Temple and Schur bounds for Cr₅ as a four-armed star

All 5 sites are Cr³⁺ (s = 3/2). H = Σ J Sᵢ·Sⱼ over 4 bonds (model values, cm⁻¹):
J = 14 on 1–2, 1–3
J = 12 on 1–4, 1–5
Bound E(S), the lowest energy of total spin S, and find the ground state's spin.

Bounds are rounded outwards (lower ones down, upper ones up), and the squared elements w and the terms of Schur's sum are rounded up. Errors and differences come from the printed numbers.

With S(…) summing spins, H is H₀ = 12 S₁·S(2,3,4,5) plus V = 2 S₁·S₂ + 2 S₁·S₃. If S(2,5), S(2,4,5) and S(2,3,4,5) have spins a, b and c, H₀ has Kambe's levels ε = −6 c(c+1) + 6 S(S+1) − 22.5. Piece by piece,
  2 S₁·S(2,3) ≥ −2×(3/2)×(3 + 1) = −12
So V ≥ −12.

By Weyl, a sector's nth level is at least its nth ε − 12; ρ is this bound for n = 2. Its first Kambe state has ⟨H⟩ = η ≥ E, where each bond of V adds J × projection factors × the dot product of the groups it joins. V's squared elements w to other states follow from 6j symbols, and only nonzero ones are listed. Temple gives E ≥ η − Σw/(ρ − η) if η < ρ. The Schur complement gives E ≥ L if L < ρ and Σ w/(ε − 12 − L) ≤ η − L.

S = 9/2, 20 multiplets: (a, b, c) = (3, 9/2, 6) at ε = −126, (2, 7/2, 5) at −54, (3, 7/2, 5) at −54, (3, 9/2, 5) at −54, …
  η = −126 + 2×(1/4)×(−21/2) + 2×(1/4)×(−21/2) = −136.5, and ρ = −66.
  To (2, 7/2, 5) at −54: w = 2²×351/352 < 3.9887
  To (3, 7/2, 5) at −54: w = 2²×117/352 < 1.3296
  To (3, 9/2, 5) at −54: w = (2 − 3×2)²×117/704 < 2.6591
  Temple: E ≥ −136.5 − 7.9774/70.5 ≥ −136.614.
  Schur: L = −136.613 works, as 3.9887/70.613 + 1.3296/70.613 + 2.6591/70.613 ≤ 0.05649 + 0.01883 + 0.03766 = 0.11298 ≤ 0.113.

S = 7/2, 30 multiplets: (a, b, c) = (2, 7/2, 5) at ε = −108, (3, 7/2, 5) at −108, (3, 9/2, 5) at −108, (1, 5/2, 4) at −48, …
  η = −108 + 2×(1/5)×(−9) + 2×(3/10)×(−9) = −117. The lowest ε is degenerate, so Weyl's E ≥ −120 stands.

Diagonalization certifies −136.602353 ≤ E(9/2) ≤ −136.602352. Errors from that upper end, relative to η − E ≈ −136.5 + 136.602352 = 0.102352, with Schur and Ritz keeping the lowest Kambe states exactly:
  Weyl: ≥ −138 (1366%)
  Temple: ≥ −136.614 (11%)
  1 state: ≥ −136.613 (10%), ≤ −136.5 (100%)
  4 states: ≥ −136.602373 (0.021%), ≤ −136.60213 (0.22%)
  10 states: ≥ −136.602353 (<0.01%), ≤ −136.602351 (<0.01%)
Second-order perturbation theory, −136.5 − 3.9887/72 − 1.3296/72 − 2.6591/72 ≈ −136.6108, is too low by 8.3% of η − E.

For other spins Weyl gives E(5/2) ≥ −102 from (1, 5/2, 4), E(3/2) ≥ −84 from (0, 3/2, 3), E(11/2) ≥ −72 from (3, 9/2, 6), and no less for the rest. So S = 9/2 is lowest, by between −120 + 136.602352 = 16.602352 and −117 + 136.602353 = 19.602353 cm⁻¹.